Charge transfer with three strictly correlated electrons on 5 sites of a simple cubic lattice

A finite lattice model has three electrons, at most one per site. The sites are A (1,0,0), B (2,0,0), C (2,1,0), D (0,0,1), E (1,0,1). The Coulomb pair energy 100/r is rounded to w = 100, 71, 58, 45, 41 at squared distances r² = 1, 2, 3, 5, 6. For 0 ≤ x ≤ 0.9 the mean occupations are ρ = A 0.7, B 0.9, C 1 − x, D 0.3, E 0.1 + x. A plan is a mixture of configurations (lists of occupied sites) with these means, and V(x) is the least mean repulsion of any plan.

The pair energies are
    B   C  D   E
A 100  71 71 100
B     100 45  71
C         41  58
D            100

Lower bounds. For a potential u on the sites, let c be the least of repulsion minus summed u over the 10 configurations. Averaging over a plan gives V(x) ≥ c + Σ u_i ρ_i(x), a line of slope u_E − u_C. Each u below is optimal at the stated x, and a configuration that attains c is in brackets.
1. At x = 0, u = (85, 88, 55, 0, 43) has c = 271 − 228 = 43 (ABC) and Σuρ = 198 − 12x, so V ≥ 241 − 12x.
2. At x = 0.9, u = (55, 55, 13, 0, 55) has c = 216 − 110 = 106 (ABD) and Σuρ = 106.5 + 42x, so V ≥ 212.5 + 42x.
3. Lines 1 and 2 cross at x ≈ 0.53, where u = (97, 97, 55, 0, 55) has c = 271 − 249 = 22 (ABC) and Σuρ = 215.7, so V ≥ 237.7.
4. Lines 1 and 3 cross at x ≈ 0.28, where u = (88, 88, 55, 0, 46) has c = 271 − 231 = 40 (ABC) and Σuρ = 200.4 − 9x, so V ≥ 240.4 − 9x.

Upper bounds. At both ends, and wherever the highest line changes, a plan attains it:
x = 0: 0.6 ABC + 0.2 BCD + 0.1 ACD + 0.1 BCE costs 0.6·271 + 0.2·186 + 0.1·183 + 0.1·229 = 241.
Lines 1 and 4, x = 0.6/3 = 0.2: 0.4 ABC + 0.3 BCE + 0.2 ABD + 0.1 ACD costs 0.4·271 + 0.3·229 + 0.2·216 + 0.1·183 = 238.6.
Lines 4 and 3, x = 2.7/9 = 0.3: 0.3 ABC + 0.3 ABD + 0.3 BCE + 0.1 ACE costs 0.3·271 + 0.3·216 + 0.3·229 + 0.1·229 = 237.7.
Lines 3 and 2, x = 25.2/42 = 0.6: 0.3 ABD + 0.3 ABE + 0.3 BCE + 0.1 ACE costs 0.3·216 + 0.3·271 + 0.3·229 + 0.1·229 = 237.7.
x = 0.9: 0.6 ABE + 0.3 BDE + 0.1 ACE costs 0.6·271 + 0.3·216 + 0.1·229 = 250.3.
Mixing neighbouring plans attains it in between, so V is exact throughout. Its greatest sag below its end-to-end chord is 9.5, and relative to that the largest gap was 32% with 2 lines and 2.4% with 3.

At a kink two potentials are optimal, so their difference stops a combination of counts n from fluctuating:
x | slope | in every optimal plan
0.2 | −12 → −9 | n(AE) = 1
0.3 | −9 → 0 | n(CD) = 1
0.6 | 0 → 42 | n(DE) = 1
For any bias b between 0 and 42, V(x) − bx is least at x = 0.6.